Weighted clusters for the spin-1/2 ring-exchange model on the triangle-decorated dice lattice, J = (1, 1, 1), K = 0.1

Spins 1/2 sit on the infinite dice lattice with an extra site joined to both ends of every bond. Its 2D cell has nine sites (A, B1, B2, C1 to C6), and B1(1,0) is B1 shifted by (1,0) cells. Each cell's 18 bonds form three symmetry classes:
class 1, J₁ = 1: A–B1, A–B1(1,0), A–B1(0,1), A–B2, A–B2(−1,0), A–B2(0,−1) (original bonds, making a connected net)
class 2, J₂ = 1: B1–C1, B1–C3(0,−1), B1–C4, B2–C2, B2–C5, B2–C6(0,1) (making three-arm stars)
class 3, J₃ = 1: A–C1(1,0), A–C2, A–C3, A–C4, A–C5(−1,0), A–C6 (making six-arm stars)
H = Σ J Sᵢ·Sⱼ + K Σ R counts each bond once, with K = 0.1 and ħ = 1. Each cell has a term R on the rings A–B1(0,1)–A(0,1)–B2, A–B1(1,0)–A(1,−1)–B2(0,−1) and A–B1(1,0)–A(1,0)–B2. It is the cyclic permutation of the four spins plus its inverse. Bound the ground-state energy per site, e.

Bounds are rounded outwards (lower ones down, upper ones up). Unless stated otherwise, gaps and percentages come from the printed numbers.

Let c₁, c₂, c₃ be the means of ⟨S·S⟩ over each class and r that of ⟨R⟩ over the rings. Then e = (2/3)c₁ + (2/3)c₂ + (2/3)c₃ + (1/30)r. One bond has S·S = −3/4, 1/4 at total spin 0, 1, with levels −0.75, 0.25. R lies between −2 and 2. Term by term, e ≥ −2 × 0.75 − (1/3) × 0.2 > −1.5667.

Any state bounds e from above. These repeat a unit along the given cell vectors, perhaps with commuting or disjoint gates on top, so that interval arithmetic can evaluate them on the infinite lattice.
optimized unit | repeated by | e ≤
18 unentangled spins | (1,0) (1,−2) | −0.2517
one 14-site and one 13-site cluster | (1,0) (1,−3) | −0.3603
one 14-site and one 13-site cluster joined by five 4-site and one 3-site gate | (1,0) (1,−3) | −0.3856

For Anderson's cluster bound, spread one cell's total couplings, 6 for c₁, 6 for c₂, 6 for c₃ and 0.3 for r, over the matching terms in a cluster, to make an operator W. Averaged over its symmetry copies, ⟨W⟩ = 9e in the ground state, so e ≥ λ/9 for its lowest eigenvalue λ. The weights can be tuned, and other terms added with weights that cancel over equivalent places, since neither changes that average. These are five of 38 clusters tried with tuned weights, each the best trade-off of bound and simplicity in its size range, except IV, picked as a weaker contrast:
I, a class-1 square with four of its 24 neighbours: A, B1, A(−1,0), B2(−1,0), C1, C4, C2(−1,0), C5(−1,0)
II, B1 with its six neighbours and three further sites: B1, C4, A, C1, C3(0,−1), A(−1,0), A(0,−1), B2(−1,−1), C6(−1,0), C5(−1,−1)
III, C1 with its two neighbours and ten further sites: C1, A(−1,0), B1, C5(−2,0), B2(−2,0), C2(−1,0), C6(−1,0), B2(−1,0), B2(−1,−1), A, A(0,−1), C4, C3(0,−1)
IV, a class-1 hexagon with seven of its 34 neighbours: A, B1, A(−1,0), B1(−1,1), A(−1,1), B1(0,1), B2(−1,0), C3(0,−1), C4(0,1), C1(−1,1), A(0,1), A(0,−1), A(−2,1)
V, C1 with its two neighbours and eleven further sites: C1, A(−1,0), B1, C5(−2,0), B2(−2,0), C2(−1,0), C6(−1,0), B2(−1,0), B2(−1,−1), A, A(0,−1), C4, C3(0,−1), B2(0,−1)

The table has certified lower bounds on e, with the number of free weights in brackets. The gap is from a row's best bound to the best trial state's energy, relative to 0.3939, that state's depth below the infinite-temperature energy 1/120.
cluster | sites | bonds by class | equal weights | tuned weights | added pair terms | added four-site terms | gap | seconds
I | 8 | 4+4+4 | −0.5405 | none free | none free | none free | 39% | <0.1
II | 10 | 5+5+5 | −0.5410 | −0.5027 (6) | −0.4974 (13) | −0.4920 (96) | 27% | 1
III | 13 | 8+6+6 | −0.5652 | −0.4532 (10) | −0.4506 (22) | not run | 17% | 3
IV | 13 | 12+3+3 | −0.7838 | −0.5545 (2) | −0.5506 (4) | −0.5456 (14) | 41% | 2
V | 14 | 10+6+6 | −0.6053 | −0.4505 (12) | −0.4489 (29) | not run | 16% | 5
On V, tuned weights close 70% of the gap from −0.6053 and added pair terms 0.73%. The 10 sites of II beat the 13 of IV by 0.0536.

Number the sites of V from 1 to 14. Each row's terms share its weight evenly.
for | terms | equal weight | mean in a ground state of that W | tuned weight
c₁ | 2–3 | 0.6 | 0.050 | 1.982
c₁ | 2–5 | 0.6 | 0.127 | 0.977
c₁ | 2–8, 2–9 | 1.2 | 0.053 | 1.591
c₁ | 3–10, 3–11 | 1.2 | 0.125 | 1.807
c₁ | 8–10, 9–11 | 1.2 | −0.221 | −0.216
c₁ | 10–14, 11–14 | 1.2 | −0.437 | −0.141
c₂ | 1–3 | 1 | −0.073 | 1.859
c₂ | 3–12, 3–13 | 2 | −0.461 | 2.716
c₂ | 4–5 | 1 | −0.717 | 0.501
c₂ | 6–8, 7–9 | 2 | −0.682 | 0.924
c₃ | 1–2 | 1 | −0.683 | 1.651
c₃ | 2–4 | 1 | −0.159 | 1.129
c₃ | 2–6, 2–7 | 2 | −0.086 | 2.069
c₃ | 10–12, 11–13 | 2 | −0.389 | 1.151
r | 2–3–10–8, 2–3–11–9 | 0.2 | 0.078 | 0.227
r | 11–3–10–14 | 0.1 | −1.244 | 0.073
Equal weights let c₂ be −0.717 on 4–5 but −0.073 on the equivalent 1–3. Tuning gives these two terms the weights 0.50 and 1.9, and both means become −0.306 in a mixture of the tuned W's lowest states. For total Sᶻ = 1, 2, 3, 4, 5, W's lowest levels are −4.0539, −4.0539, −4.0539, −3.9641, −3.8476, and no other sector goes below the least of them. With these rounded weights, interval Cholesky factorization proves W ≥ −4.0539, so e ≥ −0.4505.

That optimum still tells apart operators that the lattice makes equivalent. Added terms equalize the sets (a), (b) and (c) in turn, each the best of up to four tried, using seven of the 17 further free weights.
set | added terms | mean just before its turn | weight
(a) | S·S on 1–10, 1–11 | 0.061 | 0.041
(a) | S·S on 2–12, 2–13 | 0.046 | −0.019
(a) | S·S on 6–10, 7–11 | 0.100 | 0.102
(a) | S·S on 10–13, 11–12 | −0.022 | −0.124
(b) | S·S on 2–10, 2–11 | −0.008 | 0.053
(b) | S·S on 10–11 | −0.077 | −0.053
(c) | S·S on 1–8, 1–9 | 0.058 | 0.037
(c) | S·S on 3–6, 3–7 | 0.044 | −0.117
(c) | S·S on 8–12, 9–13 | 0.082 | 0.074
(c) | S·S on 12–14, 13–14 | 0.048 | 0.006
The 16 earlier weights are now 1.847, 0.975, 1.564, 1.851, −0.173, −0.064, 1.835, 2.771, 0.499, 0.895, 1.632, 1.131, 2.077, 1.16, 0.244, 0.056. With this rounding, W ≥ −4.0448, so e ≥ −0.4495, a gain of 0.001. With unrounded weights, the three steps bring 61%, 21% and 18% of the gain. The table's −0.4489 comes from a separate certificate, with all 29 free weights tuned to seven decimals.

The best lower bound is the table's entry for V with added pair terms, whose certificate isn't printed. So −0.4489 ≤ e ≤ −0.3856, which is 0.1339 to 0.1972 below the unentangled state's −0.2517.
uncertified mean | optimum of cluster V | best trial state | difference × coefficient in e
c₁ | −0.0993 | −0.0189 | 0.0536
c₂ | −0.3067 | −0.3494 | −0.0285
c₃ | −0.2320 | −0.2246 | 0.0049
r | −0.7047 | 0.2885 | 0.0331
The last column adds up to 0.0631, which differs from cluster V's gap of 0.0633 owing to rounding.

Retuning cluster III, without added terms, at other values of K gives these bounds, beside its uncertified means:
K | e ≥ | c₁ | c₂ | c₃ | r
−0.5 | −0.6544 | 0.18 | −0.38 | −0.34 | 1.73
−0.3 | −0.5460 | 0.12 | −0.38 | −0.33 | 1.49
−0.1 | −0.4608 | 0.05 | −0.38 | −0.31 | 0.99
0.3 | −0.5229 | −0.13 | −0.27 | −0.20 | −1.18
0.5 | −0.6084 | −0.15 | −0.24 | −0.18 | −1.37
0.9 | −0.8090 | −0.16 | −0.19 | −0.14 | −1.61
Used as a trial state at another K, the original ground state has energy e + ((1/3)r)(K − 0.1), which can't be below that row's bound. Since e ≤ −0.3856, K = 0.9 gives r ≥ (−0.8090 + 0.3856)/(4/15) ≥ −1.588 and K = −0.1 gives r ≤ (−0.4608 + 0.3856)/(−1/15) ≤ 1.128.